Intermediate Hamiltonians for a power-law potential

In the continuum in three dimensions, H = −∇² + V(r) (ħ = 1, mass ½), with V(r) = r^(7/2). Bound the lowest level E with ℓ = 0 and with ℓ = 1, by splitting off a solvable harmonic Hamiltonian H₀ and projecting the rest on N functions. Errors, in brackets, are relative to the kinetic energy.

Bounds are rounded outwards (lower ones down, upper ones up). Errors come from the printed numbers.

Write H = H₀ + W with W > 0. By Cauchy–Schwarz, W ≥ Σ|i⟩(B⁻¹)ᵢⱼ⟨j| for any N functions, where Bᵢⱼ = ⟨i|1/W|j⟩. Bazley takes H₀'s lowest eigenstates, so the levels are bounded below by those of an N×N matrix, but capped at the first level of H₀ that is left out. Ritz's upper bound uses ⟨i|W|j⟩ in place of B⁻¹. Integrals and eigenvalues are enclosed in interval arithmetic, and errors are measured from the middle of a validated node count's interval. The tables give that matrix's lowest eigenvalue, the cap, and the resulting bounds.

For ℓ = 0, 3.63439490 < E < 3.63439491, with a kinetic energy near 2.31, and the next level is between 10.63017 and 10.63019, with a kinetic energy near 6.76. The base potential 1.44r² − 1.1 leaves W = 1.1 − 1.44r² + r^(7/2). H₀'s levels begin 2.5, 7.3 and 12.1, and its first two reduced radial functions are r e^(−3r²/5) and (1 − 4r²/5)r e^(−3r²/5). In the first, ⟨1/W⟩ ≈ 1.118668, whose inverse 0.893920 replaces ⟨W⟩ ≈ 1.39075. For N = 2, with normalized functions, B ≈ [[1.1186683, 0.36426640], [0.36426640, 0.54457592]] and B⁻¹ ≈ [[1.142843, −0.7644468], [−0.7644468, 2.347629]].
N | matrix's lowest | cap | lower | Ritz | lower, next level
1 | 3.394 | 7.3 | 3.39 (11%) | 3.90 (11%) | 7.30 (49%)
2 | 3.5471 | 12.1 | 3.547 (3.8%) | 3.645 (0.46%) | 9.74 (13%)
3 | 3.5902 | 16.9 | 3.590 (1.9%) | 3.6444 (0.43%) | 10.43 (3.0%)
4 | 3.62854 | 21.7 | 3.6285 (0.26%) | 3.6369 (0.11%) | 10.52 (1.6%)
6 | 3.6343509 | 31.3 | 3.634350 (0.0019%) | 3.6344012 (0.00027%) | 10.613 (0.25%)

Lowering the base to 1.44r² − 8.3 makes W more nearly constant, but lowers the caps. In its lowest state, ⟨1/W⟩ ≈ 0.1191973, whose inverse 8.38945 replaces ⟨W⟩ ≈ 8.59075. For N = 2, with normalized functions, B ≈ [[0.1191973, 0.01294690], [0.01294690, 0.09077071]] and B⁻¹ ≈ [[8.52147, −1.21544], [−1.21544, 11.1901]].
N | matrix's lowest | cap | lower | Ritz | lower, next level
1 | 3.6895 | 0.1 | 0.10 (153%) | 3.90 (11%) | 0.1 (156%)
2 | 3.62865 | 4.9 | 3.6286 (0.25%) | 3.645 (0.46%) | 4.90 (85%)
3 | 3.62903 | 9.7 | 3.6290 (0.23%) | 3.6444 (0.43%) | 9.70 (14%)
4 | 3.63306 | 14.5 | 3.6330 (0.060%) | 3.6369 (0.11%) | 10.619 (0.17%)
6 | 3.63438624 | 24.1 | 3.6343862 (0.00038%) | 3.6344012 (0.00027%) | 10.6261 (0.060%)
The cap sets the lower bound on E at N = 1.
The lowered base gives the better lower bound on E at N = 2, 3, 4 and 6.

For ℓ = 1, 6.6771310 < E < 6.6771311, with a kinetic energy near 4.25, and the next level is between 14.456030 and 14.456032, with a kinetic energy near 9.20. The base potential 2.25r² − 2.2 leaves W = 2.2 − 2.25r² + r^(7/2). H₀'s levels begin 5.3, 11.3 and 17.3, and its first two reduced radial functions are r²e^(−3r²/4) and (1 − 3r²/5)r²e^(−3r²/4). In the first, ⟨1/W⟩ ≈ 0.852628, whose inverse 1.17284 replaces ⟨W⟩ ≈ 1.51550. For N = 2, with normalized functions, B ≈ [[0.8526283, 0.1732246], [0.1732246, 0.4536994]] and B⁻¹ ≈ [[1.27147, −0.485454], [−0.485454, 2.38945]].
N | matrix's lowest | cap | lower | Ritz | lower, next level
1 | 6.473 | 11.3 | 6.47 (4.9%) | 6.82 (3.4%) | 11.30 (34%)
2 | 6.539 | 17.3 | 6.53 (3.5%) | 6.700 (0.54%) | 13.72 (8.0%)
3 | 6.6460 | 23.3 | 6.646 (0.73%) | 6.6860 (0.21%) | 14.29 (1.8%)
4 | 6.676285 | 29.3 | 6.67628 (0.020%) | 6.67768 (0.013%) | 14.30 (1.7%)
6 | 6.6770605 | 41.3 | 6.677060 (0.0017%) | 6.677148 (0.00040%) | 14.4547 (0.014%)

Lowering the base to 2.25r² − 11 makes W more nearly constant, but lowers the caps. In its lowest state, ⟨1/W⟩ ≈ 0.0980566, whose inverse 10.1982 replaces ⟨W⟩ ≈ 10.3155. For N = 2, with normalized functions, B ≈ [[0.09805655, 0.006553659], [0.006553659, 0.08172832]] and B⁻¹ ≈ [[10.25315, −0.8221830], [−0.8221830, 12.30159]].
N | matrix's lowest | cap | lower | Ritz | lower, next level
1 | 6.6982 | 2.5 | 2.50 (98%) | 6.82 (3.4%) | 2.5 (130%)
2 | 6.67002 | 8.5 | 6.6700 (0.17%) | 6.700 (0.54%) | 8.50 (65%)
3 | 6.67282 | 14.5 | 6.6728 (0.10%) | 6.6860 (0.21%) | 14.439 (0.19%)
4 | 6.676858 | 20.5 | 6.67685 (0.0066%) | 6.67768 (0.013%) | 14.440 (0.17%)
6 | 6.6771117 | 32.5 | 6.677111 (0.00047%) | 6.677148 (0.00040%) | 14.45553 (0.0054%)
The cap sets the lower bound on E at N = 1.
The lowered base gives the better lower bound on E at N = 2, 3, 4 and 6.